Finite-size gap criteria for a 4-state chain with a matrix-product ground state

On an infinite chain with the states |0⟩, |1⟩, |2⟩, |3⟩, Ω has amplitudes ⋯A(s₁)A(s₂)⋯, where
A(0) = [[0,1], [2,3]]
A(1) = [[1,2], [2,0]]
A(2) = [[2,0], [2,0]]
A(3) = [[3,0], [0,1]]
In H = Σhᵢ, each h projects 2 adjacent sites on the kernel of their density matrix in Ω. Bound the bulk gap Δ.

All bounds are rounded outwards (lower ones down, upper ones up). The percentage width comes from the printed bounds.

The entries of A(s₁)A(s₂) give the 2-site states that occur in Ω:
(1,1): 2|00⟩ + 2|01⟩ + 2|02⟩ + 4|10⟩ + 5|11⟩ + 6|12⟩ + 3|13⟩ + 2|21⟩ + 4|22⟩ + 6|23⟩ + 3|31⟩ + 6|32⟩ + 9|33⟩
(1,2): 3|00⟩ + |03⟩ + 7|10⟩ + 2|11⟩ + 2|13⟩ + 2|20⟩ + 4|21⟩ + 3|30⟩ + 6|31⟩
(2,1): 6|00⟩ + 8|01⟩ + 10|02⟩ + 6|03⟩ + 2|11⟩ + 4|12⟩ + 6|13⟩ + 2|21⟩ + 4|22⟩ + 6|23⟩ + 2|30⟩ + 2|31⟩ + 2|32⟩
(2,2): 11|00⟩ + 4|01⟩ + 3|03⟩ + 2|10⟩ + 4|11⟩ + 2|20⟩ + 4|21⟩ + 3|30⟩ + |33⟩
They span 4 of 16 dimensions. Products of length 1 span all 2×2 matrices and 2 sites have exactly 4 zero-energy states. So on any longer stretch those differ only by their end indices, and Ω is the infinite chain's only one. The range of h is the orthogonal complement, spanned by these vectors:
|11⟩ + |13⟩ − |21⟩ − |23⟩
|01⟩ − |02⟩ − |11⟩ + |13⟩ − |22⟩ + |32⟩
|01⟩ + |12⟩ − |13⟩ − |21⟩ − |23⟩ + |31⟩
2|12⟩ − |23⟩ − |32⟩
|00⟩ − |11⟩ − |21⟩ − |22⟩ − |30⟩ + |31⟩ + |32⟩
|10⟩ − |20⟩ + |21⟩ − |30⟩ − |31⟩ + |32⟩ − |33⟩
|10⟩ + |20⟩ − |22⟩ + |23⟩ − |30⟩ − |31⟩ + |32⟩ − |33⟩
|20⟩ + |21⟩ + |22⟩ − 2|30⟩ − |32⟩
|00⟩ − |02⟩ − |11⟩ − |21⟩ + |22⟩ + |23⟩ − |30⟩ + |31⟩ − |32⟩
|01⟩ − |02⟩ − |03⟩ − |10⟩ + |20⟩ + |22⟩ + |31⟩ + |32⟩ − |33⟩
|01⟩ − 2|03⟩ − |12⟩ + |20⟩ + |22⟩ + |23⟩ − |32⟩
|11⟩ + |13⟩ − |20⟩ + |21⟩ − |22⟩ − 2|30⟩ − |32⟩

H² is H plus anticommutators, and only those of overlapping terms can be negative. Projectors obey {h₁,h₂} ≥ −c(h₁ + h₂), where c² is the largest eigenvalue x < 1 of h₁h₂. Its distinct blocks with such an x above 0:
On the 64 states connected to |000⟩ h₁ and h₂ have ranks 48 and 48; x = 0.343
So c ≤ 0.586: H² ≥ (1 − 2c)H has coefficient −0.172 and fails.

Finite-size criteria. Let εₘ be the least nonzero level of m consecutive terms. Here ε₄ ≥ 0.3641, so for weights wⱼ the translates of (Σwⱼhⱼ)² sum to at least ε₄(Σwⱼ)²H/4, by Cauchy–Schwarz. That sum counts the products of terms n apart with weight qₙ = Σwⱼwⱼ₊ₙ. Compared with q₁H², it lacks only products of commuting terms, which are ≥ 0, and h² = h bounds its excess.
Knabe's flat weights: w = (1, 1, 1, 1), q = (4, 3, 2, 1), so 3H² + H ≥ (4²/4)·0.3641H, and Δ ≥ 0.152.
Gosset and Mozgunov's j(m + 1 − j): w = (2, 3, 3, 2), q = (26, 21, 12, 4), so 21H² + 5H ≥ (10²/4)·0.3641H, and Δ ≥ 0.195.

The transfer map E(X) = ΣA(s)XA(s)ᵀ is [[14,2,2,5], [6,3,6,3], [6,6,3,3], [12,6,6,10]] on X₁₁,X₁₂,X₂₁,X₂₂. From (x + 3)(x − 4)(x − 5)(x − 24) = 0 its top eigenvalue is λ = 24, with left eigenvector L = [[6,2], [2,3]] and right R = [[29,20], [20,42]]. The next in modulus is 5, so the correlation length is 0.638.

One site has density matrix [[1559,1156,750,825], [1156,1281,842,959], [750,842,754,796], [825,959,796,966]]/4560. A single mode Σₓe^(ikx)(Oₓ − ⟨O⟩)Ω is orthogonal to Ω, so Δ is at most its energy f/S, where f and S are the Fourier sums over all x of ⟨O₀†HOₓ⟩ and of the connected Cₓ = ⟨O₀†Oₓ⟩. Cₓ and S come from unrounded values. The 9 best distinct bounds from the |s⟩⟨t|, with k the best multiple of π/2 or π/3 for each O:
O | ⟨O⟩ | C₀, C₁, C₂ | f | k | S | Δ ≤
|0⟩⟨0| | 0.342 | 0.225, 0.0697, 0.0117 | 0.1701 + 0.04998 cos k | 0 | 0.3925 | 0.561
|0⟩⟨1| | 0.254 | 0.217, −0.00813, 0.00799 | 0.1843 − 0.02510 cos k | 0 | 0.2191 | 0.727
|0⟩⟨2| | 25/152 | 0.138, −0.0150, 0.00343 | 0.12842 − 0.017183 cos k | π | 0.17565 | 0.829
|0⟩⟨3| | 55/304 | 0.179, −0.00449, 0.00663 | 0.180650 − 0.00738945 cos k | 0 | 0.185105 | 0.937
|2⟩⟨0| | 25/152 | 0.315, −0.0150, 0.00343 | 0.486 − 0.0232 cos k | π | 0.352 | 1.45
|2⟩⟨2| | 0.165 | 0.138, 0.000218, −0.000931 | 0.216 − 0.0238 cos k | 0 | 0.136 | 1.42
|2⟩⟨3| | 0.175 | 0.181, 0.0156, 0.00119 | 0.292 + 0.0149 cos k | 0 | 0.215 | 1.43
|3⟩⟨2| | 0.175 | 0.135, 0.0156, 0.00119 | 0.198 + 0.0207 cos k | 0 | 0.169 | 1.30
|3⟩⟨3| | 161/760 | 0.167, 211/9025, 0.00485 | 0.245 + 0.0142 cos k | 0 | 0.226 | 1.15
Optimizing a plane wave of one tensor B that replaces the A's on 1, 2, 3, 4 sites (12, 48, 192, 768 parameters, 4 s) gives Δ ≤ 0.3620, 0.3603, 0.3602, 0.3602 at k = 0.

The lower bounds from each length follow. A semidefinite program also finds a γ for which H² − γH splits into positive m-term pieces and positive distant products, so Δ ≥ γ.
m | largest matrix | εₘ ≥ | Knabe | Gosset–Mozgunov | unknowns in the program | γ | seconds
2 | 64 | 0.4145 | none | none | 78 | 0.257 | 0.04
3 | 256 | 0.3819 | 0.0728 | 0.113 | 1830 | 0.3543 | 5
4 | 1024 | 0.3641 | 0.152 | 0.195 | – | not run | 1

So 0.3543 ≤ Δ ≤ 0.3602, a width of 1.6% of the upper bound.

Multiplying A(2) by t and rebuilding h gives these brackets, from γ on 3 terms and B on 3 sites:
t | correlation length | Δ
1/3 | 0.871 | 0.208 to 0.242
1/2 | 0.831 | 0.244 to 0.270
1 | 0.638 | 0.354 to 0.361
2 | 0.519 | 0.511 to 0.513
3 | 0.438 | 0.597 to 0.600